A donor in an oblate valley and a parabolic well

The masses along x, y and z are 1, 1 and 0.5. In effective atomic units H = ½p_x² + ½p_y² + p_z² + 0.01z² − 1/r. Enclose E, the lowest level with L_z = m = 1 and even parity under z → −z, in the 3D continuum.

Bounds are rounded outwards (lower ones down, upper ones up). Gaps and percentages come from the printed numbers.

Without the attraction the spectrum starts at E₀ = 0.1, the zero-point energy of the well.

Lowering every inverse mass to 1 and dropping the harmonic term leaves a Coulomb level with n = 2, so E ≥ −1/(2·1·2²) ≥ −0.1250. From above, the trial function r e^(−λr) with nℓ = 2p has ⟨H⟩ = 0.6λ² − 0.5λ + 0.015/λ², and λ = 0.56 gives E ≤ −0.0440.

To prove E ≥ ε, show that H − ε has no negative eigenvalue. For a share t of the kinetic energy, write H − ε = [t(p² + λ²)/2 − 1/r] + W. The bracket is diagonal in the Sturmians, which are Coulomb functions with the common exponent λ and ⟨1/r⟩ = 1. Its entries are tλn − 1, with n = radial nodes + ℓ + 1, so only the first few are negative. W is a sum of squares ‖Xψ‖². Projecting each Xψ on a few Sturmians can only lower it, and leaves a finite matrix (Bazley–Fox).

Take t = 1, λ = 0.46 and ε = −0.0559, so that W = 0.5|p_z − 0.1iz|² + 0.005z² + 0.0001 in this sector, where |X|² means X†X. Drop the last term, which is positive. Let c₁ to c₈ be ψ's coefficients on (nℓ) = 2p, 3p, 4p, 4f, 5p, 5f, 6p, 6f. The bracket is nonnegative on all others, and on these it gives
  −0.08c₁² + 0.38c₂² + 0.84c₃² + 0.84c₄² + 1.3c₅² + 1.3c₆² + 1.76c₇² + 1.76c₈².
Projected on n ≤ 4, the term in |p_z − 0.1iz|² adds
  0.02433(c₁ − 3.682c₂ + 6.282c₃ + 7.833c₄ − 4.018c₅ − 8.461c₆ + 0.7551c₇ + 1.977c₈)²
  + 0.05894(c₂ + 1.637c₃ − 2.049c₄ − 2.314c₅ − 4.249c₆ + 0.5362c₇ + 1.404c₈)².
The term in z² adds
  0.1541(c₁ − (3/2)c₂ + (3√10/10)c₃ + (8√15/15)c₄ − (√5/10)c₅ − (2√30/15)c₆)²
  + 0.2697(c₂ − (3√10/5)c₃ − 1.180c₄ + (3√5/5)c₅ + 2.295c₆ − (2√35/35)c₇ − (8√15/35)c₈)².
The sum has the diagonal 0.0984, 1.39, 3.07, 3.61, 2.50, 5.61, 1.82, 2.18. Eliminating c₈ down to c₁ gives the pivots 2.18, 1.81, 4.74, 1.57, 2.84, 1.18, 0.602, 0.013. With no negative pivots, E ≥ −0.0559.

Now every square is projected on n ≤ N + 1 and ℓ ≤ max ℓ + 1. The upper bound is Rayleigh–Ritz's on n ≤ N, with its own λ, and both are checked in interval arithmetic.
N | max ℓ | functions | λ | t | lower | upper | gap/binding | seconds, given λ
2 | 1 | 1 | 0.7 | 0.52 | −0.0548 | −0.0439 | 0.072 | 0.1
3 | 2 | 2 | 0.75 | 0.45 | −0.0522 | −0.0468 | 0.036 | 0.09
4 | 3 | 4 | 0.75 | 0.45 | −0.05098 | −0.0491 | 0.012 | 0.09
6 | 5 | 9 | 1 | 0.27 | −0.050507 | −0.050369 | 9.2e-4 | 0.09
8 | 7 | 16 | 1 | 0.27 | −0.0504605 | −0.050437 | 1.6e-4 | 0.09
11 | 10 | 30 | 1.2 | 0.19 | −0.0504527 | −0.05045086 | 1.2e-5 | 0.1
15 | 14 | 56 | 1.5 | 0.12 | −0.05045165 | −0.050451481 | 1.1e-6 | 0.1
21 | 18 | 108 | 1.5 | 0.12 | −0.050451522 | −0.050451504 | 1.2e-7 | 0.2
The binding energy obeys 0.150451504 ≤ E₀ − E ≤ 0.150451522, and relative gaps use its lower end. The earlier lower bounds fall short of the best upper one by 50% (heaviest mass) and 3.6% (the worked projection).

At N = 11 and ε = −0.0504527, W = 0.405(p_x² + p_y²) + 0.905|p_z − 0.1iz|² + 0.00095z² + 0.0041527. Without the term in p_x² + p_y², the bound is −0.33; without |p_z − 0.1iz|², the bound is −0.071; without z², the bound is −0.0544.

Keeping only the lowest angular momenta, at N = 11 and the same λ, with t searched afresh:
max ℓ | its weight in ψ at N = 21 (uncertified) | lower | upper
1 | 0.98956 | −0.05113 | −0.0475
3 | 0.00978 | −0.050495 | −0.05012
5 | 6.2e-4 | −0.0504555 | −0.050421
7 | 4.0e-5 | −0.0504528 | −0.0504480

The best Ritz function's moments (uncertified), with the first trial's in brackets, are ⟨1/r⟩ ≈ 0.260 (0.280), ⟨x² + y²⟩ ≈ 22.0 (19.1), ⟨z²⟩ ≈ 3.98 (4.78), ⟨p_x² + p_y²⟩ ≈ 0.211 (0.251) and ⟨p_z²⟩ ≈ 0.0646 (0.0627).

Other levels, bounded the same way:
sector | level | lower | upper | level − E ≥ | ≤
m = 0, even in z | 1 | −0.37067 | −0.37065 | −0.32022 | −0.32019
m = 2, even in z | 1 | 0.02929 | 0.02930 | 0.07974 | 0.07976

Varying the coefficient of z²:
coefficient of z² | E₀ | binding at least | at most
0.0016 | 0.04 | 0.13317 | 0.13318
0.0064 | 0.08 | 0.14596 | 0.14597
0.01 | 0.1 | 0.15045 | 0.15046
0.0256 | 0.16 | 0.16016 | 0.16018